Delsarte–Yudin and Cohn–Woo three-point bounds for 17 axes on ℝP³ with the Yukawa repulsion exp(−3r)/r

N = 17 undirected axes in ℝ⁴ act as classical particles. Two at an angle θ have the distance r = sin θ. (As unit quaternions they are orientations of a rigid body, and θ is half the rotation angle.) The energy E sums exp(−3r)/r over all 136 pairs, and E₀ is its minimum.

Bounds are rounded outwards (lower ones down, upper ones up). The percentages that pairs and triples leave or close come from the printed bounds.

Write exp(−3r)/r as f(t), with t = cos²θ. The zonal polynomials of ℝP³ are P₁ = (4t − 1)/3, P₂ = (16t² − 12t + 1)/5, P₃ = (64t³ − 80t² + 24t − 1)/7, P₄ = (256t⁴ − 448t³ + 240t² − 40t + 1)/9, … By the addition theorem, each structure factor S_k = 1 + (2/17) Σ_pairs P_k(t) is a sum of squares. For h = Σ c_k P_k,
E = 144.5 c₀ − 8.5 h(1) + Σ_pairs (f − h) + 8.5 Σ_(k≥1) c_k S_k,
so E₀ ≥ 144.5 c₀ − 8.5 h(1) if h ≤ f and c₁, c₂, … ≥ 0.

Where should h touch f? The uniform moments are ⟨t^j⟩ = 1/4, 1/8, 5/64, … If S₁ to S_m vanished, a particle's 16 partners would have Σ t^j = 17⟨t^j⟩ − 1 = 13/4, 9/8, 21/64, … up to j = m. Rule m, the Gauss or Radau quadrature for these sums, puts w partners at each root t of a polynomial. As f's derivatives are nonnegative, its Hermite interpolant there is an h ≤ f. Each has c_k ≥ 0, and proves E₀ ≥ 8.5 Σ w f. The last column is the rule's own 1 + Σ w P_(m+1)(t), which no real configuration can make negative. All entries are calculated from the unrounded t and w.
m | polynomial | t (w) | f(t) | lower bound | S_(m+1)
1 | 64t − 13 | 0.203 (16) | 0.07696 | 10.46 | −1.5
2 | t(26t − 9) | 0 (6.61), 9/26 (9.39) | 0.04979, 0.1093 | 11.522 | 0.56
At m = 3, 112t² − 24t − 3 has a root outside (0, 1). Rule 2 has S₄ = 2.8, S₅ = −0.45, S₆ = 1.2, S₇ = 1.3, S₈ = 1.2. Imposing S_k ≥ 0 up to k = 14 gives 11.551.

For an explicit h of degree 2, round the nodes to 0, 0.35, 0.35 (doubled where h is tangent). Calculated unrounded and shown to 5 decimals, f's divided differences are
order 0: 0.04979, 0.11044, 0.11044
order 1: 0.17329, 0.29043
order 2: 0.33467
h = 0.04979 + 0.17329t + 0.33467t(t − 0.35)
= 0.04979 + 0.05616t + 0.33467t²
= 0.10566 + 0.23037 P₁ + 0.10459 P₂.
Here f − h = t(t − 0.35)² f⁽³⁾(ξ)/6 ≥ 0, h(1) = 0.44062 and E₀ ≥ 11.52.

Could real particles follow rule 2? Call its shells A, B. The polynomials ℓ_a = Σ ℓ_ak P_k that are 1 on shell a and 0 on the others are 0.2778 − 2.1667 P₁, 0.7222 + 2.1667 P₁. Sums of their products would be uniform averages, so a pair in shell c, at t, would carry 17 Σ ℓ_ak ℓ_bk P_k(t)/n_k − ℓ_a(1)δ_bc − ℓ_b(1)δ_ac triangles with the other sides a and b, where n_k = 1, 9 counts harmonics. The table uses the unrounded t and ℓ.
ab on c | Gram determinant (best signs) | count
AA on A | 1 | 2.134
AB on A | 0.654 | 3.477
BB on A | 0.308 | 5.912
AA on B | 0.654 | 2.449
AB on B | 0.308 | 4.163
BB on B | 0.369 | 4.226
The counts aren't all integers.

For three distinct particles x, y, z let u = x·y, v = x·z, p = y·z − uv and q = (1 − u²)(1 − v²). The zonal polynomials of the azimuths about x become Q₀ = 1, Q₁ = p, Q₂ = (3p² − q)/2, Q₃ = (5p³ − 3pq)/2, Q₄ = (35p⁴ − 30p²q + 3q²)/8, Q₅ = (63p⁵ − 70p³q + 15pq²)/8, … Averaged over triples, for i, j of the parity of k, M_k[i, j] = 15⟨u^i v^j Q_k⟩ + ⟨u^(i+j) (1 − u²)^k⟩ is positive semidefinite, by the same addition theorem, and the Gram determinant requires q ≥ p². A semidefinite program adds this up to total degree D, and interval arithmetic verifies its bound.
D | moments | nearest shells t (w) with w > 0.06, uncertified | lower bound | seconds
8 | 14 | 0.01 (7.1), 0.35 (8.9) | no gain | 0.1
12 | 33 | 0 (4.6), 0.04 (2.5), 0.36 (8.8), 0.49 (0.1) | 11.561 | 0.3
16 | 63 | 1×10⁻⁵ (4.1), 0.05 (3.3), 0.24 (0.2), 0.36 (8.3) | 11.5871 | 0.96
20 | 107 | 0.0001 (3.9), 0.03 (2.4), 0.1 (1.4), 0.36 (7.4), 0.39 (0.9) | 11.5899 | 7.9
24 | 168 | 0.001 (4), 0.03 (2.4), 0.09 (1.3), 0.37 (8.4) | 11.5908 | 33

The best of 1000 numerical descents has, numerically, 6 kinds of site (6 + 3 + 3 + 3 + 1 + 1), with t from 0 to 0.460. Its verified energy gives 11.5908 ≤ E₀ ≤ 11.6669. Random positions average 21.72, so the correlation energy (the amount that the upper bound saves) is 10.05. Pairs alone leave 1.2% of the correlation energy. Triples close 0% of that at D = 8, 8.6% at D = 12, 31.1% at D = 16, 33.6% at D = 20 and 34.3% at D = 24, leaving 0.76%.

At D = 16 the gain over pairs (uncertified) falls to 94% without q ≥ p², 23% without M₁, 23% without M₂, 8% without M₃, 76% without M₄ and 55% without M₅. It stays above 95% without M₀. These tests don't cover the other constraints. At D = 24, S₁ to S₆ are 0, 0.014, 0.69, 2.3, 0.23, 0.66 in the relaxed optimum (where 0 means under 10⁻⁴) and 0.0030, 0.036, 0.75, 2.2, 0.33, 0.83 in the trial. On the trial, the certificate's slack comes from M₄ (22%), M₂ (21%), M₅ (19%), M₃ (16%), penalized triangles (13%) and smaller terms (9%). No pair's slack can exceed the gap, so interval bounds on it show that a ground state has every r ≥ 0.25.